Spectral gap of a quantum graph with nine vertices and 16 wires

The wires are AC, CE, DF, EG, FH, GH, GI, HI of length 1; AB, AG, AI, BC, BF, CD, DE, FI of length 2. The Hamiltonian is −d²/dx², with ψ continuous and outgoing slopes that add up to zero at each vertex, so λ₁ = 0. Bound the gap λ₂. Then enclose the next levels.

Bounds are rounded outwards (lower ones down, upper ones up). Percentages and ratios come from the printed bounds.

No single cut disconnects the graph, so rearrangement compares it with a ring of the same length 24: λ₂ ≥ π²/144 ≥ 0.0685.

From above, take ψ linear on each wire, with A = 3, B = 9, C = 5, D = 0, E = 0, F = −3, G = −5, H = −7, I = −7.

wire | ℓ | ∫ψ′² | ∫ψ | ∫ψ²
AB | 2 | 18 | 12 | 78
AC | 1 | 4 | 4 | 49/3
AG | 2 | 32 | −2 | 38/3
AI | 2 | 50 | −4 | 74/3
BC | 2 | 8 | 14 | 302/3
BF | 2 | 72 | 6 | 42
CD | 2 | 25/2 | 5 | 50/3
CE | 1 | 25 | 5/2 | 25/3
DE | 2 | 0 | 0 | 0
DF | 1 | 9 | −3/2 | 3
EG | 1 | 25 | −5/2 | 25/3
FH | 1 | 16 | −5 | 79/3
FI | 2 | 8 | −10 | 158/3
GH | 1 | 4 | −6 | 109/3
GI | 1 | 4 | −6 | 109/3
HI | 1 | 0 | −7 | 49
all | 24 | 575/2 | −1/2 | 1534/3

With its mean removed, λ₂ ≤ (575/2)/(1534/3 − (−1/2)²/24) = 27600/49087 ≤ 0.5623.

On all such functions, ∫ψ′² − 0.54∫ψ² has the diagonal (1.24, 0.42, 1.92, 1.1, 1.78, 1.92, 2.6, 2.46, 1.92) and the off-diagonals −1.09 for ℓ = 1 and −0.68 for ℓ = 2. Of its pivots 1.24, 0.047, −33.7, 1.11, 1.43, 1.72, 2.09, 1.57, 0.215, one is negative, so these functions' gap exceeds 0.54. The rest of a general ψ vanishes at the vertices, adds its energy without a cross term, and costs at least π²/4. By Cauchy–Schwarz, 1/λ₂ ≤ 1/0.54 + 4/π², so λ₂ ≥ 0.4430. Dividing the wires into equal elements, the same two arguments give:

length | nodes | lower | upper | width/upper | time
1 | 17 | 0.493 | 0.520 | 5.2% | 2 ms
1/2 | 41 | 0.4975 | 0.5039 | 1.3% | 4 ms
1/4 | 89 | 0.4984 | 0.5000 | 0.32% | 9 ms
1/8 | 185 | 0.49862 | 0.49902 | 0.080% | 40 ms

On a wire of length ℓ, a solution of energy k² is fixed by its end values, which allows an exact count. The number of levels below k² is Σ⌊kℓ/π⌋ plus the number of negative Gaussian pivots of the vertex matrix with diagonal Σ cot kℓ and off-diagonals −1/sin kℓ.

Here every kℓ is below π, so only the pivots count.

k | pivots, A to I | count
0.70618 | 1.65, −0.142, 28.3, 1.46, 1.64, 2.24, 2.82, 2.13, 1.6×10⁻⁵ | 1
0.70619 | 1.65, −0.142, 28.3, 1.46, 1.64, 2.24, 2.82, 2.13, −0.00025 | 2

The count alone gives 0.498690 ≤ λ₂ ≤ 0.498705, and its lower bound is 7.3 times the first one.

The same count encloses the next levels, here beside Friedlander's lower bound (nπ/48)² and the levels ((n − 1)π/24)² of an interval, which are no bound in general.

n | Friedlander | interval | lower | upper
3 | 0.0385 | 0.0685 | 0.5905 | 0.5907
4 | 0.0685 | 0.154 | 0.7153 | 0.7154
5 | 0.107 | 0.274 | 1.328 | 1.330
6 | 0.154 | 0.428 | 1.502 | 1.504
7 | 0.209 | 0.617 | 1.793 | 1.794
8 | 0.274 | 0.840 | 2.199 | 2.201
9 | 0.346 | 1.10 | 2.467 | 2.468
10 | 0.428 | 1.39 | 2.598 | 2.600
11 | 0.518 | 1.71 | 2.834 | 2.836
12 | 0.616 | 2.07 | 4.037 | 4.038